Pairing of 10 active electrons in levels of a ring: quasi-spin bounds

Above one frozen level, the model keeps six levels (m=±1, m=±2, m=±3, m=±4, m=±5, m=±6) at ε = 0, 3, 8, 15, 24, 35 (in model units), with room for 2, 2, 2, 2, 2, 2 time-reversed pairs. Of the 10 electrons, one in m=±2 and one in m=±4 stay unpaired (seniority 2), and their fixed energy 18 is left out. With p_j pairs in level j, and S₊ = Σ S_j₊ creating a pair in any state,
H = 6 p₂ + 16 p₃ + 30 p₄ + 48 p₅ + 70 p₆ − G S₊S₋, G = 20.
Bound the lowest energy E in this sector.

Bounds are rounded outwards (lower ones down, upper ones up), and the terms that go into them to the safe side. Gaps come from the printed numbers, unless stated otherwise.

Blocking leaves Ω = 2, 1, 2, 1, 2, 2 places for 4 pairs. The levels are quasi-spins 1, 1/2, 1, 1/2, 1, 1, with S_j₊S_j₋ = p_j(Ω_j − p_j + 1). The Fermi sea p = (2, 1, 1, 0, 0, 0) gives E ≤ 22 − 20·(2·1 + 1·1 + 1·2) = −78. The total quasi-spin is ≤ 5, so its Casimir gives S₊S₋ ≤ 4·7 = 28 and E ≥ 22 − 20·28 = −538. The state φ that attains 28 fills each level to 2/5, and has energy (2/5)·304 − 560 ≤ −438.4.

Pair vibrations (RPA). Close the lowest three levels, with five pairs and energy 38. Let b = S_j₋/√Ω_j above and S_j₊/√Ω_j below. Then b†b is at most the number of excitations and [b, b†] ≤ 1, so Bogoliubov's sum of squares for true bosons, if stable, still bounds H from below. Give the bosons the coupling 1.4, and bound the other 18.6 of G by the Casimir. The modes solve
2/z + 1/(z − 6) + 2/(z − 16) + 1/(30 − z) + 2/(48 − z) + 2/(70 − z) = 1/1.4.
At z = 22.41 the left side is at most 0.08925 + 0.06094 + 0.31202 + 0.13176 + 0.07816 + 0.04203 < 1/1.4, so this chemical potential is stable, and the roots below that are ≤ 2.01, 7.75 and 22.41. Their shifts from the closed levels give the zero-point energy, and the missing pair counts at the chemical potential, so E ≥ 38 − 22.41 − (2.01 − 0) − (7.75 − 6) − (22.41 − 16) − 18.6·28 ≥ −515.4.

Schur complement. The state φ draws 4 of 10 places without replacement, so its energy variance is (4·6/9)·[15856/10 − (304/10)²] ≤ 1763.84. Orthogonal to φ the quasi-spin is ≤ 4, so S₊S₋ ≤ 3·6 and H ≥ 22 − 20·18 = −338. The lower root of (−438.4 − E)(−338 − E) = 1763.84 gives E ≥ −453.7.

Two-level pieces. Write H as a sum of five pieces, each with one step of the spectrum and a share of G, so that E is at least the sum of their minima. With q pairs above level k, a piece is tridiagonal in q, for two quasi-spins that Perron–Frobenius makes maximal.
k | piece | quasi-spins | q | lowest ≥
1 | 6 q − 1.6 S₊S₋ | 1, 4 | 2 to 4 | −26.60
2 | 10 q − 3 S₊S₋ | 3/2, 7/2 | 1 to 4 | −57.92
3 | 14 q − 4.6 S₊S₋ | 5/2, 5/2 | 0 to 4 | −103.64
4 | 18 q − 5.6 S₊S₋ | 3, 2 | 0 to 4 | −131.64
5 | 22 q − 5.2 S₊S₋ | 4, 1 | 0 to 2 | −131.65
Piece 1 has diagonal (−13.6, −14, −8) and off-diagonal −1.6·(6, √40). Shifted by 26.60, its pivots are 13.0, 5.51, 0.018 > 0.
Piece 2 has diagonal (−20, −28, −24, −8) and off-diagonal −3·(6, √60, √48). Shifted by 57.92, its pivots are 37.9, 21.4, 8.66, 0.022 > 0.
Piece 5 has diagonal (−104, −82, −39.2) and off-diagonal −5.2·(√40, 6). Shifted by 131.65, its pivots are 27.7, 10.5, 0.027 > 0.
Summing all five, E ≥ −451.45.

Barta. No off-diagonal element of H is positive, so E is at least the least local energy Hψ/ψ of any ψ > 0. With the amplitude Π x_j^p_j on each placement of the 4 pairs, Hψ/ψ = Σ 2ε_j p_j − G[4 + (Σ p_j/x_j)(Σ (Ω_j − p_j) x_j)]. For x = 1, 0.968, 0.917, 0.849, 0.784, 0.711, the five lowest of the 61 fillings p and the highest are
(0, 0, 0, 1, 1, 2): 218 − 20·(4 + 5.26631·5.586) ≥ −450.36
(0, 1, 2, 1, 0, 0): 68 − 20·(4 + 4.39194·4.99) ≥ −450.32
(2, 1, 0, 1, 0, 0): 36 − 20·(4 + 4.21092·4.824) ≥ −450.27
(0, 0, 0, 0, 2, 2): 236 − 20·(4 + 5.36396·5.651) ≥ −450.24
(2, 1, 1, 0, 0, 0): 22 − 20·(4 + 4.1236·4.756) ≥ −450.24
(2, 0, 0, 0, 0, 2): 140 − 20·(4 + 4.81294·5.219) ≥ −442.38
So E ≥ −450.36.

The projected BCS state (S₁₊ + 0.97 S₂₊ + 0.92 S₃₊ + 0.86 S₄₊ + 0.78 S₅₊ + 0.71 S₆₊)⁴|blocked⟩/4! has a squared norm of about 67.2, the t⁴ coefficient of (1 + t)² (1 + 0.9409 t) (1 + 0.8464 t)² (1 + 0.7396 t) (1 + 0.6084 t)² (1 + 0.5041 t)². It has ⟨p⟩ ≈ 0.963, 0.465, 0.871, 0.399, 0.696, 0.606 and, from unrounded values, Σ 2ε_j⟨p_j⟩ ≤ 104.5139 and ⟨S₊S₋⟩ ≥ 27.579683, so E ≤ 104.5139 − 20·27.579683 ≤ −447.079. Barta's least and greatest local energies Hψ/ψ for a converged ψ > 0 (61 components, 20 ms) give −447.090 ≤ E ≤ −447.089, with ⟨p⟩ ≈ 0.964, 0.465, 0.872, 0.397, 0.702, 0.600. That upper bound is a gain of 369.089 on the sea, of which this projected state misses 0.0027%.

The column G = 20 gives the gap from each lower bound above to −447.089, as a share of that gain. The other two use their own gains, and retuned, unrounded bounds.
method | G = 5 | G = 20 | G = 80 | time
Casimir | 143% | 25% | 5.6% | <1 ms
bosons | 95% | 19% | 4.3% | 0.2 s
Schur | 88% | 1.8% | 0.018% | <1 ms
two-level pieces | 25% | 1.2% | 0.064% | 0.1 s
Barta | 15% | 0.89% | 0.050% | 20 ms